20 spin-polarized electrons on Haldane's sphere at 2l = 39 with V₃ repulsion

N = 20 spin-polarized electrons share the 40 orbitals of one Landau level on a sphere, a finite shell with l = 39/2. That is the value 2l = (9/4) N − 6 of Jain's ν = 4/9 state. With n_m the number of pairs of angular momentum 2l − m (m odd), and Haldane's pseudopotentials V_m as coefficients,
H = n₃.
Bound the ground-state energy E.

Bounds are rounded outwards (lower ones down, upper ones up). Gaps come from the printed numbers.

The 20 numbers n_m ≥ 0 sum to 190. Spread evenly over the pair states they give 17.78, the mean energy of all 1.4×10¹¹ states. The occupations 0001111111111000000000000001111111111000 of the L_z orbitals give E ≤ 11.96. An unrestricted determinant (0.3 s) gives E ≤ 11.69. Gaps to the best upper bound are given as shares of the 6.09 gained below that mean.

Minimizing ⟨H⟩ over mean n_m, under conditions that every state obeys, bounds E from below. The rank-k density multipole has the square G_k = 20 + 2 Σ R_k(m) n_m ≥ 0, where the 6j symbol in R_k(m) = 40(−1)^m{39/2 39/2 39−m; 39/2 39/2 k} makes it a polynomial in x = (39 − m)(40 − m)/799.5 − 1: R₁ = x, R₂ = (1599 x² + 2 x − 533)/1064.
The G_k with k ≤ 39 leave the bound at the trivial 0. So does the full linear program (0.2 s), which leaves a gap of 192%.

For cubic O, O†O + OO† has no three-body part, so it constrains the n_m too. Its positivity for O = a†a†a† (T1: 54 blocks up to 7×7, 0.1 s) gives 4.70 (gap 115%). Adding O = a†a†a (T2: 58 blocks up to 20×20, 0.6 s) gives 7.45 (gap 70%). In all, 7.45 ≤ E ≤ 11.69, with the lower bound from the run with T2, whose own certificate isn't printed.

The mean n_m for m ≤ 19 at each optimum, and the structure factor from all the unrounded n_m (uncertified):
m | x | spread evenly | linear program | + T1, T2 | best trial
1 | 0.85 | 18.76 | 19.37 | 16.46 | 18.35
3 | 0.67 | 17.78 | 0 | 7.46 | 11.68
5 | 0.49 | 16.81 | 31.30 | 25.70 | 15.57
7 | 0.32 | 15.83 | 10.15 | 14.01 | 15.73
9 | 0.16 | 14.86 | 32.55 | 21.36 | 17.95
11 | 0.02 | 13.88 | 9.70 | 15.75 | 17.65
13 | −0.12 | 12.91 | 10.33 | 8.87 | 15.24
15 | −0.25 | 11.94 | 1.08 | 11.09 | 13.31
17 | −0.37 | 10.96 | 18.02 | 11.42 | 11.44
19 | −0.47 | 9.99 | 3.16 | 8.05 | 8.89
G_k/20 for k = 1, …, 12, linear program: 0, 0.26, 0, 0.56, 2.35, 0.47, 0, 0, 0.01, 0.27, 0, 0.56.
+ T1, T2: 0.01, 0.06, 0.19, 0.60, 1.54, 0.60, 0.45, 0.33, 0.25, 0.31, 0.44, 0.63.
Best trial: 0.05, 0.18, 0.22, 1.67, 0.35, 0.44, 0.38, 0.40, 0.42, 0.47, 0.53, 0.60.

Adding ⟨H⟩ ≤ 11.69 and extremizing each quantity proves that every ground state has 12.99 ≤ ⟨n₁⟩ ≤ 21.69, 1.46 ≤ ⟨G₄⟩ ≤ 46.20 and G₁ ≤ 24.6. As L(L + 1) = 399.75 G₁, its angular momentum is L ≤ 98, out of a possible 200.